A lower bound worked in full for dichlorodifluoromethane (CCl₂F₂), (4e, 4o)

The model geometry is C2v, with these bond lengths in Å: each C–F 1.33; each C–Cl 1.77. Angles: F1–C–F2 107°, Cl1–C–Cl2 111°. H is the Coulomb Hamiltonian of 4 electrons in the 4 natural orbitals of a ¹A₁ CASSCF/def2-SVP solution, with 27 inner orbitals (11 a₁, 3 a₂, 6 b₁, 7 b₂) kept full.

Orbitals (C2v labels; main atomic weights):
1 (a₁): σ(C–Cl); Cl 3p 54%, C 2s 22%
2 (b₂): σ(C–Cl); Cl 3p 62%, C 2p 36%
3 (a₁): σ*(C–Cl); Cl 3p 44%, C 2s 27%
4 (b₂): σ*(C–Cl); C 2p 47%, Cl 3p 35%

With E_pq = Σ_σ a†_pσ a_qσ, and leaving out the constant energy of the nuclei and inner orbitals, H = Σ h_pq E_pq + ½ Σ (pq|rs)(E_pq E_rs − δ_qr E_ps). The integrals below, rounded to whole millihartrees (mEh), define this finite model, whose lower bounds say nothing about the continuum. Those not related to them by permutation symmetry are zero.
h₁₁ = −2019, h₂₂ = −1812, h₃₃ = −1384, h₄₄ = −1294, h₁₃ = −257, h₂₄ = 202
(11|11) = 480, (22|22) = 425, (33|33) = 502, (44|44) = 526, (11|22) = 433, (11|33) = 480, (11|44) = 460, (22|33) = 431, (22|44) = 447, (33|44) = 478
(12|12) = 125, (13|13) = 124, (14|14) = 47, (23|23) = 59, (24|24) = 113, (34|34) = 102
(11|13) = 104, (11|24) = −74, (12|14) = 3, (12|23) = −39, (12|34) = −106, (13|22) = 58, (13|24) = −100, (13|33) = 115, (13|44) = 113, (14|23) = −47, (14|34) = 3, (22|24) = −61, (23|34) = 29, (24|33) = −79, (24|44) = −123

Enclose its lowest singlet energy E by a trial state and a certificate short enough to check.

Energy bounds are rounded outwards (lower ones down, upper ones up), and floors on eigenvalues and the certificate's constant are rounded down. Gaps come from the printed energies.

The determinant Φ with occupations |2200⟩ has E₀ = 2h₁₁ + 2h₂₂ + (11|11) + (22|22) + 4(11|22) − 2(12|12) = −5275. These orthogonal functions have its spin:
E₃₁E₄₂Φ, with squared norm 4 and coupling to Φ 4(13|24) − 2(14|23) = −306
E₃₁²Φ/2, with coupling to Φ (13|13) = 124, lies −2h₁₁ + 2h₃₃ − (11|11) + (33|33) − 4(11|22) + 4(22|33) + 2(12|12) − 2(23|23) = 1416 above it
E₄₂²Φ/2, with coupling to Φ (24|24) = 113
E₃₂²Φ/2, with coupling to Φ (23|23) = 59
E₄₁²Φ/2, with coupling to Φ (14|14) = 47
On Φ and these, H − E₀ has the lower triangle [0; −306, 6262; 124, −188, 1416; 113, −188, 0, 1401; 59, 306, 125, 102, 1123; 47, 306, 102, 125, 0, 1576]. The coefficients 1, 0.05, −0.07, −0.07, −0.05, −0.03 give E ≤ −5275 − 36.0894/1.0232 ≤ −5310.27. Full CI, which is numerically exact, gives E ≤ −5318.841, so the correlation energy E₀ − E is 43.841 mEh.

On 4 electrons, H is a sum over pairs of K = (h + h′)/3 + v, where h and h′ act on the pair's two electrons and v is their repulsion. A singlet has on average 3 singlet and 3 triplet pairs. Each costs at least K's lowest eigenvalue for its spin (the D condition). The normalized pair 11 has 2×(−2019)/3 + 480 = −866.0, and 12 has (−2019 − 1812)/3 + 433 ± 125. Here are K's blocks, as rounded lower triangles, each with a floor on its eigenvalues that was proved by exact elimination.
Singlet 11, 13, 22, 24, 33, 44: [−866.0; 25.9, −530.3; 125.0, −55.2, −783.0; 4.2, −153.0, 9.0, −475.3; 124.0, 41.5, 59.0, 41.0, −420.7; 47.0, 4.2, 113.0, −78.7, 102.0, −336.7] ≥ −972.2
Singlet 12, 14, 23, 34: [−719.0; −3.7, −597.3; −66.7, −206.0, −575.3; −147.0, 30.3, 17.3, −312.7] ≥ −822.0
Triplet 12, 14, 23, 34: [−969.0; −9.7, −691.3; −11.3, −6.0, −693.3; −53.0, 24.3, 40.7, −516.7] ≥ −975.5
Triplet 13, 24: [−778.3; −59.0, −701.3] ≥ −810.3
So E ≥ −3×972.2 − 3×975.5 = −5843.1, a gap of 1196% of the correlation energy.

Holes give the Q condition. The full shell has the Fock elements F₁₁ = −2019 + 480 + 2×433 − 125 + 2×480 − 124 + 2×460 − 47 = 911, F₂₂ = −1812 + 425 + 2×433 − 125 + 2×431 − 59 + 2×447 − 113 = 938, F₃₃ = −1384 + 502 + 2×480 − 124 + 2×431 − 59 + 2×478 − 102 = 1611, F₄₄ = −1294 + 526 + 2×460 − 47 + 2×447 − 113 + 2×478 − 102 = 1740, F₁₃ = 340 and F₂₄ = −320, and the energy tr(h + F) = −1309. Its 4 holes have −F for h and the same repulsion, and form 3 singlet and 3 triplet pairs.
Singlet 11, 13, 22, 24, 33, 44: [−127.3; −13.2, −236.7; 125.0, −55.2, −200.3; 4.2, −153.0, 64.6, −332.7; 124.0, 2.4, 59.0, 41.0, −572.0; 47.0, 4.2, 113.0, −23.1, 102.0, −634.0] ≥ −726.8
Singlet 12, 14, 23, 34: [−58.3; 35.7, −376.7; −94.3, −206.0, −359.7; −147.0, 2.7, 56.7, −537.0] ≥ −608.0
Triplet 12, 14, 23, 34: [−308.3; 29.7, −470.7; 16.3, −6.0, −477.7; −53.0, −3.3, 1.3, −741.0] ≥ −747.5
Triplet 13, 24: [−484.7; −59.0, −558.7] ≥ −591.4
So E ≥ −1309 − 3×726.8 − 3×747.5 = −5731.9, a gap of 942%.

Subtracting squares first does better. Let γ_pq = ⟨E_pq⟩ and Γ_pq,rs = Σ_στ ⟨a†_pσ a†_qτ a_sτ a_rσ⟩ = Γ_qp,sr = Γ_rs,pq in a real state, so that ⟨H⟩ = Σ h_pq γ_pq + ½ Σ (pr|qs) Γ_pq,rs. ‖B‖² is ⟨B†B⟩ summed over any spin components, and P†_pq = a†_p↑a†_q↓ + a†_q↑a†_p↓ (one term if p = q).
s₁ = ‖P†₁₂ − 0.31P†₂₃ − 0.12P†₃₄ + 0.05P†₁₄‖² = 2.226 − 1.0025γ₁₁ − 1.0961γ₂₂ − 0.1105γ₃₃ − 0.0169γ₄₄ + 0.632γ₁₃ − 0.1744γ₂₄ + Γ₁₂,₁₂ + Γ₁₂,₂₁ + 0.0025Γ₁₄,₁₄ + 0.0025Γ₁₄,₄₁ + 0.0961Γ₂₃,₂₃ + 0.0961Γ₂₃,₃₂ + 0.0144Γ₃₄,₃₄ + 0.0144Γ₃₄,₄₃ + 0.1Γ₁₂,₁₄ − 0.62Γ₁₂,₂₃ − 0.62Γ₁₂,₃₂ − 0.24Γ₁₂,₃₄ + 0.1Γ₁₂,₄₁ − 0.24Γ₁₂,₄₃ − 0.031Γ₁₄,₂₃ − 0.031Γ₁₄,₃₂ − 0.012Γ₁₄,₃₄ − 0.012Γ₁₄,₄₃ + 0.0744Γ₂₃,₃₄ + 0.0744Γ₂₃,₄₃
s₂ = ‖P†₂₂ + 0.78P†₁₁ + 0.13P†₃₃ + 0.11P†₄₄‖² = 1.6374 − 0.6084γ₁₁ − γ₂₂ − 0.0169γ₃₃ − 0.0121γ₄₄ + 0.3042Γ₁₁,₁₁ + 0.5Γ₂₂,₂₂ + 0.00845Γ₃₃,₃₃ + 0.00605Γ₄₄,₄₄ + 0.78Γ₁₁,₂₂ + 0.1014Γ₁₁,₃₃ + 0.0858Γ₁₁,₄₄ + 0.13Γ₂₂,₃₃ + 0.11Γ₂₂,₄₄ + 0.0143Γ₃₃,₄₄
s₃ = ‖E₁₂ − 0.79E₃₄‖² = γ₂₂ + 0.6241γ₄₄ + Γ₁₂,₂₁ + 0.6241Γ₃₄,₄₃ − 1.58Γ₁₄,₂₃
s₄ = ‖E₂₄ − 0.98E₁₃ − 0.2E₃₁ + 0.17E₄₂‖² = 0.04γ₁₁ + 0.0289γ₂₂ + 0.9604γ₃₃ + γ₄₄ + 1.0004Γ₁₃,₃₁ + 1.0289Γ₂₄,₄₂ + 0.392Γ₁₁,₃₃ − 0.7332Γ₁₂,₃₄ − 2.028Γ₁₄,₃₂ + 0.34Γ₂₂,₄₄
s₅ = ‖P†₂₂ − 0.98P†₁₃ + 0.63P†₂₄ + 0.08P†₄₄‖² = 3.721 − 0.9604γ₁₁ − 1.3969γ₂₂ − 0.9604γ₃₃ − 0.4033γ₄₄ − 1.3608γ₂₄ + 0.9604Γ₁₃,₁₃ + 0.9604Γ₁₃,₃₁ + 0.5Γ₂₂,₂₂ + 0.3969Γ₂₄,₂₄ + 0.3969Γ₂₄,₄₂ + 0.0032Γ₄₄,₄₄ − 1.96Γ₁₃,₂₂ − 1.2348Γ₁₃,₂₄ − 1.2348Γ₁₃,₄₂ − 0.1568Γ₁₃,₄₄ + 1.26Γ₂₂,₂₄ + 0.08Γ₂₂,₄₄ + 0.1008Γ₂₄,₄₄
s₆ = ‖E₂₃ − 0.71E₁₄ + 0.07E₃₂ − 0.06E₄₁‖² = 0.0036γ₁₁ + 0.0049γ₂₂ + γ₃₃ + 0.5041γ₄₄ + 0.5077Γ₁₄,₄₁ + 1.0049Γ₂₃,₃₂ + 0.0852Γ₁₁,₄₄ − 0.2194Γ₁₂,₄₃ − 1.4284Γ₁₃,₄₂ + 0.14Γ₂₂,₃₃
s₇ = ‖E₂₄ + 0.81E₁₃ + 0.23E₁₁ − 0.23E₂₂‖² = 0.0529γ₁₁ + 0.0529γ₂₂ + 0.6561γ₃₃ + γ₄₄ + 0.3726γ₁₃ − 0.46γ₂₄ + 0.0529Γ₁₁,₁₁ − 0.1058Γ₁₂,₁₂ + 0.6561Γ₁₃,₃₁ + 0.0529Γ₂₂,₂₂ + Γ₂₄,₄₂ + 0.3726Γ₁₁,₁₃ + 0.46Γ₁₂,₁₄ − 0.3726Γ₁₂,₃₂ + 1.62Γ₁₄,₃₂ − 0.46Γ₂₂,₂₄
s₈ = ‖P†₁₁ − 0.78P†₂₂ + 0.08P†₃₃ − 0.04P†₄₄‖² = 1.6164 − γ₁₁ − 0.6084γ₂₂ − 0.0064γ₃₃ − 0.0016γ₄₄ + 0.5Γ₁₁,₁₁ + 0.3042Γ₂₂,₂₂ + 0.0032Γ₃₃,₃₃ + 0.0008Γ₄₄,₄₄ − 0.78Γ₁₁,₂₂ + 0.08Γ₁₁,₃₃ − 0.04Γ₁₁,₄₄ − 0.0624Γ₂₂,₃₃ + 0.0312Γ₂₂,₄₄ − 0.0032Γ₃₃,₄₄
s₉ = ‖E₁₄ − 0.37E₃₄ − 0.04E₃₂ + 0.03E₄₁‖² = 0.0009γ₁₁ + 0.0016γ₂₂ + 1.1369γ₄₄ + 0.0296γ₂₄ + 1.0009Γ₁₄,₄₁ + 0.0016Γ₂₃,₃₂ + 0.1369Γ₃₄,₄₃ + 0.06Γ₁₁,₄₄ − 0.08Γ₁₂,₄₃ − 0.0024Γ₁₃,₄₂ − 0.0222Γ₁₃,₄₄ − 0.74Γ₁₄,₄₃ + 0.0296Γ₂₃,₃₄

In ⟨H⟩ − 122s₁ − 189.1s₂ − 63.1s₃ − 194.1s₄ − 42s₅ − 133s₆ − 16s₇ − 31.9s₈ − 91s₉, these coefficients change:
constant: −2.226×122 − 1.6374×189.1 − 3.721×42 − 1.6164×31.9 ≥ −789.05
γ₁₁: −2019 + 1.0025×122 + 0.6084×189.1 − 0.04×194.1 + 0.9604×42 − 0.0036×133 − 0.0529×16 + 31.9 − 0.0009×91 ≈ −1718.58
γ₂₂: −1812 + 1.0961×122 + 189.1 − 63.1 − 0.0289×194.1 + 1.3969×42 − 0.0049×133 − 0.0529×16 + 0.6084×31.9 − 0.0016×91 ≈ −1481.45
γ₃₃: −1384 + 0.1105×122 + 0.0169×189.1 − 0.9604×194.1 + 0.9604×42 − 133 − 0.6561×16 + 0.0064×31.9 ≈ −1656.69
γ₄₄: −1294 + 0.0169×122 + 0.0121×189.1 − 0.6241×63.1 − 194.1 + 0.4033×42 − 0.5041×133 − 16 + 0.0016×31.9 − 1.1369×91 ≈ −1692.64
γ₁₃: −514 − 0.632×122 − 0.3726×16 ≈ −597.07
γ₂₄: 404 + 0.1744×122 + 1.3608×42 + 0.46×16 − 0.0296×91 ≈ 487.1
Γ₁₁,₁₁: 240 − 0.3042×189.1 − 0.0529×16 − 0.5×31.9 ≈ 165.68
Γ₁₂,₁₂: 433 − 122 + 0.1058×16 ≈ 312.69
Γ₁₂,₂₁: 125 − 122 − 63.1 = −60.1
Γ₁₃,₁₃: 480 − 0.9604×42 ≈ 439.66
Γ₁₃,₃₁: 124 − 1.0004×194.1 − 0.9604×42 − 0.6561×16 ≈ −121.01
Γ₁₄,₁₄: 460 − 0.0025×122 ≈ 459.7
Γ₁₄,₄₁: 47 − 0.0025×122 − 0.5077×133 − 1.0009×91 ≈ −111.91
Γ₂₂,₂₂: 212.5 − 0.5×189.1 − 0.5×42 − 0.0529×16 − 0.3042×31.9 ≈ 86.4
Γ₂₃,₂₃: 431 − 0.0961×122 ≈ 419.28
Γ₂₃,₃₂: 59 − 0.0961×122 − 1.0049×133 − 0.0016×91 ≈ −86.52
Γ₂₄,₂₄: 447 − 0.3969×42 ≈ 430.33
Γ₂₄,₄₂: 113 − 1.0289×194.1 − 0.3969×42 − 16 ≈ −119.38
Γ₃₃,₃₃: 251 − 0.00845×189.1 − 0.0032×31.9 ≈ 249.3
Γ₃₄,₃₄: 478 − 0.0144×122 ≈ 476.24
Γ₃₄,₄₃: 102 − 0.0144×122 − 0.6241×63.1 − 0.1369×91 ≈ 48.4
Γ₄₄,₄₄: 263 − 0.00605×189.1 − 0.0032×42 − 0.0008×31.9 ≈ 261.7
Γ₁₁,₁₃: 208 − 0.3726×16 ≈ 202.04
Γ₁₁,₂₂: 125 − 0.78×189.1 + 0.78×31.9 ≈ 2.38
Γ₁₁,₃₃: 124 − 0.1014×189.1 − 0.392×194.1 − 0.08×31.9 ≈ 26.19
Γ₁₁,₄₄: 47 − 0.0858×189.1 − 0.0852×133 + 0.04×31.9 − 0.06×91 ≈ 15.26
Γ₁₂,₁₄: −148 − 0.1×122 − 0.46×16 = −167.56
Γ₁₂,₂₃: −78 + 0.62×122 = −2.36
Γ₁₂,₃₂: 116 + 0.62×122 + 0.3726×16 ≈ 197.6
Γ₁₂,₃₄: −200 + 0.24×122 + 0.7332×194.1 ≈ −28.41
Γ₁₂,₄₁: 6 − 0.1×122 = −6.2
Γ₁₂,₄₃: −94 + 0.24×122 + 0.2194×133 + 0.08×91 ≈ −28.26
Γ₁₃,₂₂: −78 + 1.96×42 = 4.32
Γ₁₃,₂₄: −212 + 1.2348×42 ≈ −160.14
Γ₁₃,₄₂: −94 + 1.2348×42 + 1.4284×133 + 0.0024×91 ≈ 148.06
Γ₁₃,₄₄: 6 + 0.1568×42 + 0.0222×91 ≈ 14.61
Γ₁₄,₂₃: −212 + 0.031×122 + 1.58×63.1 = −108.52
Γ₁₄,₃₂: −200 + 0.031×122 + 2.028×194.1 − 1.62×16 ≈ 171.5
Γ₁₄,₃₄: 226 + 0.012×122 ≈ 227.46
Γ₁₄,₄₃: 6 + 0.012×122 + 0.74×91 ≈ 74.8
Γ₂₂,₂₄: −122 − 1.26×42 + 0.46×16 = −167.56
Γ₂₂,₃₃: 59 − 0.13×189.1 − 0.14×133 + 0.0624×31.9 ≈ 17.79
Γ₂₂,₄₄: 113 − 0.11×189.1 − 0.34×194.1 − 0.08×42 − 0.0312×31.9 ≈ 21.85
Γ₂₃,₃₄: 58 − 0.0744×122 − 0.0296×91 ≈ 46.23
Γ₂₃,₄₃: −158 − 0.0744×122 ≈ −167.08
Γ₂₄,₄₄: −246 − 0.1008×42 ≈ −250.23
Γ₃₃,₄₄: 102 − 0.0143×189.1 + 0.0032×31.9 ≈ 99.4
Sharing each, unrounded, among its equal moments gives new integrals, and a new K.
Singlet 11, 13, 22, 24, 33, 44: [−814.36; 2.13, −806.44; 2.38, 3.05, −814.83; 4.24, −6.04, −3.67, −747.08; 26.19, 21.90, 17.79, 41.01, −605.86; 15.26, 10.33, 21.85, −62.13, 99.40, −605.04] ≥ −817.71
Singlet 12, 14, 23, 34: [−814.08; −5.70, −789.29; −1.89, 31.49, −713.29; −28.33, 51.62, 20.76, −591.80] ≥ −817.68
Triplet 12, 14, 23, 34: [−693.88; 0.50, −565.47; −0.47, −140.01, −540.25; −0.07, −23.18, 25.47, −688.61] ≥ −693.90
Triplet 13, 24: [−564.42; −154.10, −508.32] ≥ −693.01
So E ≥ −789.05 − 3×817.71 − 3×693.90 = −5323.88, a gap of 11%, and with the short trial state −5323.88 ≤ E ≤ −5310.27.

What each square buys, with the weights optimized afresh each time:
square | E ≥ with those up to it | E ≥ with all but it
s₁ | −5624 | −5487.6
s₂ | −5466.7 | −5562
s₃ | −5402.0 | −5367.2
s₄ | −5362.3 | −5389.7
s₅ | −5337.9 | −5348.4
s₆ | −5333.9 | −5330.8
s₇ | −5330.3 | −5330.1
s₈ | −5327.3 | −5330.3
s₉ | −5323.5 | −5327.3

A semidefinite program over all squares of aa, a†a† and a†a (DQG) certifies −5319.676 (a gap of 1.9%, in 0.03 s). Adding T1 and T2′, the sums of two squares of cubic operators whose three-electron terms cancel, gives −5318.859 (a gap of 0.041%, in 0.06 s).